Two bosons and an impurity in a one-dimensional trap

Two identical bosons A of mass 1 and an atom B of mass 1 move on a continuous line, each in a harmonic trap with ħ = ω = 1. Pairs repel by gδ(x − x′), with g(AA) = 10 and g(AB) = 3. E is the third level of odd parity of the internal motion, without the centre of mass's ½.

Bounds are rounded outwards (lower ones down, upper ones up). Gaps come from the printed numbers.

In mass-scaled coordinates this is a plane oscillator, where a pair of reduced mass μ makes a δ line of strength γ = g√μ: 10√(1/2) = 7.0711 for AA and 3√(1/2) = 2.1213 for AB. Each ordering fills a wedge of angle φ, with cos²φ = (1/2) × (1/2)/1² = 1/4 (60.00°) for AAB and cos²φ = (1/2) × (1/2)/1² = 1/4 (60.00°) for ABA. Free levels are 2, 4, 4, 6, 6, 6, 8, 8, …, and hard cores on all three pairs give 1 + 360°/60.00° in AAB, so 4 ≤ E ≤ 7.

In the free states with (3, 0) and (1, 2) quanta along and across AA, √π V = 7.0711 × [[1, 0], [0, 1/2]] + 2 × 2.1213 × [[29/128, −0.1218], [−0.1218, 79/128]] ≈ [[8.032, −0.517], [−0.517, 6.154]], with eigenvalues 6.021 and 8.165, so first order estimates 4 + 8.165/√π = 8.607, beyond even the hard-core value.

Weinstein weakens each line by letting it act on only n Hermite modes. With G their free resolvent, each negative eigenvalue of 1/γ + G(ε) is a level lifted above ε. Take ε = 4.8 and the mode x exp(−x²/2), which leaves 3.3 for the motion across. On one line G = Γ(−1.4)/2Γ(−0.9) = −0.1258. Between lines whose directions differ by θ, √π G = Σⱼ C(2j, j) 4⁻ʲ cos²ʲ⁻¹θ (cos²θ − 2j sin²θ)/(2j + 2 − ε):
AA and AB, θ = 60.00°: √(1/4) × [−1/2.8 + (5/8)/0.8 − (33/128)/1.2 − (85/1024)/3.2 − 0.0246/5.2 + …], so the whole series gives G = 0.0500
AB and the other AB, θ = 180° − 60.00°: −√(1/4) × [−1/2.8 + (5/8)/0.8 − (33/128)/1.2 − (85/1024)/3.2 − 0.0246/5.2 + …], so G = −0.0500.
On AA and the normalized sum of the AB modes (whose coupling to AA gains √2), 1/γ + G = [[0.1414 − 0.1258, 0.0707], [0.0707, 0.4714 − 0.1258 − 0.0500]], with eigenvalues −0.0012 and 0.312. Of three free levels under 4.8, two can stay, so E ≥ 4.8. At 4.85, [[0.049, 0.051], [0.051, 0.343]] lifts zero of three, too few.

Rayleigh–Ritz with polynomials in each wedge's polar coordinates gives upper bounds. Gaps are relative to the shift from 4, about 1.70.
n | trial functions | lower | upper | gap | time
1 | hard cores | 4.80 | 7.00 | 129% | 0.12 s
2 | hard cores | 5.64 | 7.00 | 80% | 0.13 s
4 | 40 | 5.7039 | 5.7056 | 0.10% | 0.16 s
8 | 84 | 5.7041510 | 5.7041592 | 0.00048% | 0.22 s
16 | 180 | 5.70415814 | 5.70415895 | 4.8×10⁻⁵% | 0.35 s
So 5.70415814 ≤ E ≤ 5.70415895. Eight modes give 4.926 without AA (whose trial ⟨V⟩ is 0.150) and 4.850 without AB (whose trial ⟨V⟩ is 0.599).

The same methods enclose the other low levels of this symmetry.
level | free | bounds (lower at n = 8) | all cores hard
lowest | 2 | [3.416315, 3.416396] | 1 + 180°/60.00° ≈ 4.000 in AAB
second | 4 | [5.33190, 5.33224] | 3 + 180°/60.00° ≈ 6.000 in AAB
fourth | 6 | [6.794096, 6.794098] | 1 + 360°/60.00° ≈ 7.000 in ABA
fifth | 6 | [7.26701, 7.26790] | 5 + 180°/60.00° ≈ 8.000 in AAB
sixth | 6 | [7.637146, 7.637188] | 3 + 360°/60.00° ≈ 9.000 in AAB

Scaling all couplings:
g(AA), g(AB) | lower at n = 16 | upper
1, 0.3 | 4.3793449 | 4.3793452
5, 1.5 | 5.1938723 | 5.1938726
20, 6 | 6.1922355 | 6.1922360
100, 30 | 6.8132389 | 6.8132391